Quantum bond vibrations in a C₁₄H₈ skeleton with two five-membered rings and two six-membered rings

In a Su–Schrieffer–Heeger model without Coulomb terms, 14 π electrons in all, each of spin ½, move on 14 carbon atoms, bonded along 1–2–3–4–5–6–7–8–9–10–2, 1–11–9, 5–14–13–12–7, 6–10. The one-electron matrix h has −t on each of the 17 bonds, and each t is the coordinate of its own untruncated oscillator, with the potential (t − 1)²/κ and the quantum ω. In units of an unstrained bond's hopping, κ = 0.8 and ω = 0.05. Enclose the ground energy E, counted from the free oscillators' zero-point energy.

Bounds are rounded outwards (lower ones down, upper ones up), and both terms of a bond's energy are rounded so as to lower it. The tables' gaps come from the printed numbers.

At t = 1, det(x + h) = (x − 1)(x¹³ + x¹² − 16x¹¹ − 16x¹⁰ + 94x⁹ + 90x⁸ − 256x⁷ − 222x⁶ + 334x⁵ + 236x⁴ − 198x³ − 88x² + 44x + 4). The occupied Hückel levels are −2.575, −1.945, −1.735, −1.221, −1.000, −0.787, −0.484, which give −19.494. A Lewis structure that doubles 1–11, 2–10, 3–4, 5–14, 6–7, 8–9, 12–13, at t = 1.8, gives E ≤ −7·2.8 = −19.6.

At any geometry the electrons' energy is at least −tr|X|, with X = h − μ, and tr|X| ≤ tr(A + XA⁻¹X)/2 for every matrix A > 0. That is quadratic in the t's, so H lies above a set of softened harmonic oscillators. For μ = 0 and a diagonal A, each atom adds −A/2. A bond gains −ct², with c the mean of 1/A on its two atoms, and its ground energy is −c/(1 − κc) + (ω/2)(√(1 − κc) − 1).
A = 2.4, as in McClelland's bound, gives E ≥ −14·1.2 − 17(0.625 + 0.0046) = −27.5032. Better, take A = 2.2 on the eight atoms with two bonds and 2.6 on the six atoms with three bonds:
four bonds of type 2–2: c = 5/11, 1 − κc = 7/11, energy −0.7143 − 0.0051
eight bonds of type 2–3: c = 60/143, 1 − κc = 95/143, energy −0.6316 − 0.0047
five bonds of type 3–3: c = 5/13, 1 − κc = 9/13, energy −0.5556 − 0.0042
So E ≥ −(8·2.2 + 6·2.6)/2 − 4·0.7194 − 8·0.6363 − 5·0.5598 = −27.367.

From above, relaxing the bonds to t = 1 + κp, with p the bond order, moves the levels to −3.70, −2.84, −2.55, −1.85, −1.43, −1.21, −0.88, at an elastic cost of 4.748. From the unrounded levels, that determinant gives E ≤ −24.167, and mixing in states with one phonon and one electron–hole pair gives E ≤ −24.199 (40 ms). The unrounded levels' HOMO–LUMO gap goes from 0.564 to 1.174. The tables give upper minus lower bound relative to the upper bound's gain over Hückel, here 4.705. The choice A = |X|, with μ at the Fermi level, makes the inequality exact at one geometry. At the relaxed one its diagonal is 1.92, 2.23, 2.00, 1.95, 2.31, 2.22, 2.27, 1.81, 2.22, 2.15, 1.93, 1.93, 2.04, 1.93. The first two rows are worked above, and each later bound is a separate certificate with a full matrix A.
A | E ≥ | gap
a number | −27.5032 | 70%
by number of bonds | −27.367 | 67%
|X| with every t ≈ 1.46 | no bound: the oscillators are unstable | undefined
|X| at the relaxed geometry | −24.310 | 2.4%
optimized (90 ms) | −24.307 | 2.3%

At the relaxed geometry the comparison potential touches the true one and is convex, so for classical nuclei that geometry is the global minimum (to 10⁻⁶ in energy). The optimized A leaves frequencies of 0.46 to 0.83 times ω. Against the determinant it loses 0.140, 1.1% of that in the potential's minimum and 98.9% in zero-point energy, while the phonon admixture gains 0.032. Uncertified:
bonds | Hückel p | relaxed t | mean t in the lower bound
1–2 | 0.45 | 1.28 | 1.29
1–11 | 0.80 | 1.70 | 1.69
2–3 | 0.57 | 1.45 | 1.45
2–10 | 0.56 | 1.51 | 1.50
3–4 | 0.72 | 1.59 | 1.59
4–5 | 0.54 | 1.43 | 1.42
5–6 | 0.55 | 1.46 | 1.46
5–14 | 0.52 | 1.40 | 1.41
6–7 | 0.51 | 1.40 | 1.40
6–10 | 0.49 | 1.39 | 1.39
7–8 | 0.48 | 1.31 | 1.32
7–12 | 0.61 | 1.55 | 1.54
8–9 | 0.67 | 1.62 | 1.61
9–10 | 0.48 | 1.32 | 1.33
9–11 | 0.44 | 1.28 | 1.29
12–13 | 0.62 | 1.46 | 1.47
13–14 | 0.71 | 1.60 | 1.59

one change | range of relaxed t | E ≥, relaxed A | E ≥, optimized A | E ≤ | gap
ω = 0.03 | as above | −24.253 | −24.252 | −24.187 | 1.4%
ω = 0.3 | as above | −25.018 | −24.960 | −24.337 | 13%
ω = 0.5 | as above | −25.585 | −25.443 | −24.429 | 21%
ω = 1 | as above | −27.001 | −26.552 | −24.613 | 38%
κ = 0.1 | 1.04 to 1.08 | −20.094 | −20.094 | −20.076 | 3.1%
κ = 0.2 | 1.08 to 1.16 | −20.694 | −20.694 | −20.660 | 2.9%
κ = 0.3 | 1.12 to 1.25 | −21.295 | −21.294 | −21.245 | 2.8%
κ = 1.2 | 1.37 to 2.08 | −26.747 | −26.743 | −26.600 | 2.0%
κ = 1.5 | 1.42 to 2.37 | −28.591 | −28.586 | −28.423 | 1.8%